The mixture A₄B₂ in a three-dimensional trap, with Coulomb forces

Four bosons A of mass 1 and two bosons B of mass 4 move in ℝ³, each with p²/2m + ½mx² (ħ = ω = 1). A pair at distance r has V = 1/r for AA, V = 0.5/r for AB and V = 0.25/r for BB. E is the ground-state energy.

Bounds, including those on the pairs' levels, are rounded outwards (lower ones down, upper ones up). The gap and its percentage come from the printed numbers.

The total mass is 4 + 8 = 12. Post's identity makes H − 3/2 a sum of pair terms ½wp² + ½kr² + V, with k = mm′/12 and w = (m + m′)²/(12mm′). Bazley's projection certifies their levels.
pair | number | k | w | √(wk) | first order | level ≥
AA | 6 | 1/12 | 1/3 | 0.16667 | 0.2500 + 0.7979 | 0.8064
AB | 8 | 1/3 | 25/48 | 0.41667 | 0.6250 + 0.5046 | 1.0687
BB | 1 | 4/3 | 1/3 | 0.66667 | 1.0000 + 0.3989 | 1.3726
So E ≥ 1.5 + 6 × 0.8064 + 8 × 1.0687 + 1.3726 = 16.2606.

The internal kinetic energy of A₄ and B₂ can be reshared, since any normalized mix of pᵢ − P/N, pⱼ − P′/N′ and two species' relative momentum is conjugate to r, with P and P′ their total momenta. A share s from N bosons of total mass M gives like pairs w = 4s/M, and n unlike pairs √w = Σ√(s(N − 1)²/Mn) + √((M + M′)²/12MM′n). A gives 0.25 (was 1/3) to AA and 0.75 (was 2/3) to AB; B gives 0.29 (was 1/3) to AB and 0.71 (was 2/3) to BB (0.51 s to optimize).
pair | w, rounded down | √(wk) | first order | level ≥
AA | 0.25 × 1 ≥ 0.25000 | 0.1443 | 0.2165 + 0.8574 | 0.7852
AB | [√(0.75 × 9/32) + √(0.29 × 1/64) + √(3/64)]² ≥ 0.55219 | 0.4290 | 0.6435 + 0.4973 | 1.0829
BB | 0.71 × 1/2 ≥ 0.35500 | 0.6880 | 1.0320 + 0.3927 | 1.3998
Now E ≥ 1.5 + 6 × 0.7852 + 8 × 1.0829 + 1.3998 = 16.2742.

From above take exp(−½Σar²), with a = 0.008 for AA, 0.26 for AB and 1.1 for BB. A pair has ⟨r²⟩ = (3/2)R and ⟨1/r⟩ = 2/√(πR), where R is its resistance in a network of conductances a. Modes within A have stiffness 4 × 0.008 + 2 × 0.26 = 0.552 and within B have stiffness 4 × 0.26 + 2 × 1.1 = 3.24. Energies are rounded up.
pair | R | (3/4)a(1/m + 1/m′) | (3/4)kR | ⟨V⟩ | all such pairs
AA | 2/0.552 ≈ 3.623 | 0.0120 | 0.2265 | 0.5929 | 4.9884
AB | (3/4)/0.552 + (1/2)/3.24 + 1/2.080 ≈ 1.994 | 0.2438 | 0.4985 | 0.3996 | 9.1352
BB | 2/3.24 ≈ 0.6173 | 0.4125 | 0.6173 | 0.3591 | 1.3889
With the centre of mass, E ≤ 17.0125.

So 16.2742 ≤ E ≤ 17.0125. The gap 0.7383 is 10% of the trial state's Σ|⟨V⟩| = 7.11, and resharing gained little. Gaussians of the unrounded widths overshoot the reshared levels by totals of 0.5157 for AA, 0.1833 for AB and 0.0079 for BB, leaving 0.0314 for the trial state's extra kinetic energy and rounding.

Scaling every V gives:
V for AB | A's share to AB | Post | reshared | upper
0.1/r | 0.75 | 10.724 | 10.737 | 10.784
2/r | 0.69 | 30.794 | 30.796 | 34.493